Free energy of the Ising antiferromagnet on the dual martini lattice with two types of bond

The infinite dual martini lattice has sites A and B in each cell (x,y). With a bare letter meaning cell 0, the bonds of type 1 are the translates of A–A(1,0), A–A(0,1) and A–A(1,−1); those of type 2 are the translates of A–B, A–B(−1,0) and A–B(0,−1). Each site has a spin + or −, and δᵢⱼ is 1 for equal spins and 0 otherwise. The Boltzmann weight has a factor (5/6)^δᵢⱼ for each bond of type 1 and (1/2)^δᵢⱼ for each bond of type 2. Up to a shift of the energy's zero, that is H = −ΣJσᵢσⱼ with βJ₁ = −0.091 and βJ₂ = −0.347. Z sums these weights on a box of N sites with free boundaries. Bound p = lim (ln Z)/N, which is −βf per site.

Bounds are rounded outwards (lower ones down, upper ones up). Gaps and percentages come from the printed numbers, unless stated otherwise.

The best product state found is uniform. By Gibbs–Bogoliubov, p is at least any state's entropy plus its mean log weight, here ln 2 + (3/4) ln(5/6) + (3/4) ln(1/2), so p ≥ 0.0365.

Order the sites by y, then x, then letter, and write the weight as a product of one factor W per site, which depends on that site and on a few earlier ones, its shield. Summing over the last site turns its W into a number R(shield), and so on backwards, so each site multiplies Z by between min R and max R. Moving a positive factor from some sites in one W to their translates in another leaves p unchanged, and can make R more even. Each site is numbered 0, and its shield 1, 2, … is the first k of its list, but always includes those before the semicolon, with which it interacts.
A: B(−1,0), A(−1,0), A(1,−1), B(0,−1), A(0,−1); B(1,−1), A(2,−1), B(2,−1), B(−2,0), A(3,−1), A(−2,0), B(3,−1)
B: A; B(1,−1), A(2,−1), A(1,−1), B(2,−1), B(−1,0), A(3,−1), A(−1,0), B(3,−1), B(−2,0), A(4,−1), A(−2,0)
Shield states are listed up to reversing all spins.

With nothing moved, only the sites that interact with site 0 matter.
A: W = (5/6)^(δ₀₂ + δ₀₃ + δ₀₅) · (1/2)^(δ₀₁ + δ₀₄), so R(+++++) = 125/864 + 1 = 989/864, R(++++−) = R(++−++) = R(+−+++) = 25/144 + 5/6 = 145/144, R(+++−+) = R(+−−−−) = 125/432 + 1/2 = 341/432, R(++−+−) = R(+−++−) = R(+−−++) = 5/24 + 25/36 = 65/72, R(+−−+−) = 1/4 + 125/216 = 179/216, and otherwise R = 55/72.
B: W = (1/2)^δ₀₁, and R = 1/2 + 1 = 3/2 always.
Hence 55/72 × 3/2 ≤ e^(2p) ≤ 989/864 × 3/2, and 0.068 ≤ p ≤ 0.271.

At k = 1, move factors from 2,5 of A to 0,3 of A; 3,4 of A to 0,1 of A and 4,5 of A to 0,1 of B.
A: W = (5/6)^(δ₀₂ + δ₀₃ + δ₀₅) · (1/2)^(δ₀₁ + δ₀₄) · (22/21)^(δ₀₃ − δ₂₅) · (10/9)^(δ₀₁ − δ₃₄) · (15/16)^δ₄₅, so R(+++++) = 0.9410, R(++++−) = 0.9319, R(+++−+) = 0.7988, R(+++−−) = 0.7695, R(++−++) = 0.9539, R(++−+−) = 0.2315 + 0.7275 = 0.9590, R(++−−+) = 0.7064, R(++−−−) = 0.6975, R(+−+++) = 0.8736, R(+−++−) = 0.8049, R(+−+−+) = 0.8208, R(+−+−−) = 0.7448, R(+−−++) = 0.8991, R(+−−+−) = 0.8439, R(+−−−+) = 0.7440, R(+−−−−) = 0.44744 + 0.24414 ≈ 0.6916.
B: W = (1/2)^δ₀₁ · (16/15)^δ₀₁, and R = 8/15 + 1 = 23/15 always.
Hence, rounding outwards, 0.6915 × 23/15 ≤ e^(2p) ≤ 0.9590 × 23/15, and 0.029 ≤ p ≤ 0.193.

At k = 2, move factors from 2,5 of A to 0,3 of A; 3,4 of A to 0,1 of A; 1,2 of A to 0,1 of B; 1,4 of A to 0,2 of B; 4,5 of A to 0,1 of B and 2,4 of A to 1,2 of B.
A: W = (5/6)^(δ₀₂ + δ₀₃ + δ₀₅) · (1/2)^(δ₀₁ + δ₀₄) · (33/32)^(δ₀₃ − δ₂₅) · (15/14)^(δ₀₁ − δ₃₄) · (19/20)^δ₁₂ · (9/11)^δ₁₄ · (25/26)^δ₄₅ · (17/18)^δ₂₄, so R(+++++) = 0.7410, R(++++−) = 0.7024, R(+++−+) = 0.7551, R(+++−−) = 0.7311, R(++−++) = 0.7155, R(++−+−) = 0.6896, R(++−−+) = 0.6893, R(++−−−) = 0.6859, R(+−+++) = 0.7527, R(+−++−) = 0.1705 + 0.5142 = 0.6847, R(+−+−+) = 0.36234 + 0.39352 ≈ 0.7559, R(+−+−−) = 0.7112, R(+−−++) = 0.7390, R(+−−+−) = 0.6860, R(+−−−+) = 0.7092, R(+−−−−) = 0.6855.
B: W = (1/2)^δ₀₁ · (20/19)^δ₀₁ · (11/9)^δ₀₂ · (26/25)^δ₀₁ · (18/17)^δ₁₂, so R(++) = 0.708 + 1.059 = 1.767, R(+−) = 0.5474 + 1.2222 ≈ 1.770.
Hence, rounding outwards, 0.6846 × 1.767 ≤ e^(2p) ≤ 0.7559 × 1.770, and 0.095 ≤ p ≤ 0.146.

Next, arbitrary moved factors are optimized for each side separately, the lower one by a local search. The upper bound is then the Markov entropy decomposition, which replaces the entropy per site by that of a site given its shield. Gaps are relative to Δ = p − 0.0365, the gain over uniformly random states, which is 0.0803 at the midpoint of the best bounds.
k | shield states | p ≥ | p ≤ | gap/Δ | time
1 | 17 | 0.069 | 0.156 | 108% | 0.07 s
2 | 18 | 0.102 | 0.132 | 37% | 0.09 s
3 | 20 | 0.106 | 0.126 | 25% | 0.09 s
4 | 24 | 0.1154 | 0.1179 | 3.1% | 0.08 s
6 | 64 | 0.11636 | 0.11712 | 0.95% | 0.1 s
8 | 256 | 0.11664 | 0.11685 | 0.26% | 0.2 s
10 | 1,024 | 0.116730 | 0.116780 | 0.062% | 0.6 s
12 | 4,096 | 0.1167527 | 0.1167547 | 0.0025% | 12 s

Adding A(1,−1) for B at k = 4 divides the gap by 8.0, while adding A(2,−1) for B at k = 3 removes 33% of it. The Bethe approximation, 0.1311, lies 18% of Δ above the best upper bound. At k = 8, the upper bound is 0.271 with nothing moved, no better with one-site factors, 0.11746 with pairs, no better with triples and 0.11685 with four-site factors, as with all factors. Leaving one site that doesn't interact with site 0 out of a k = 8 shield raises the unrounded upper bound by these shares of Δ: for A, B(1,−1) 1.2%, A(2,−1) 0.25%, B(2,−1) 0.0048%; for B, B(1,−1) 34%, A(2,−1) 9.9%, A(1,−1) 10%, B(2,−1) 0.38%, B(−1,0) 0.36%, A(3,−1) 0.058%, A(−1,0) 0.11%.

The local distribution that attains the k = 12 upper bound has, uncertified, ⟨δᵢⱼ⟩ = 0.505 on type 1 and ⟨δᵢⱼ⟩ = 0.358 on type 2, against 0.500 and 0.500 in the product state. With the weight (1/2)^(δᵢⱼ) changed to w^(δᵢⱼ), w = 100/201 gives p ≤ 0.1140765 and w = 201/400 gives p ≤ 0.1194403. As p is convex in ln w, with slope (3/2)⟨δᵢⱼ⟩ on type 2, chords to p ≥ 0.1167527 prove 0.3577 ≤ ⟨δᵢⱼ⟩ ≤ 0.3593, averaged over bonds of type 2.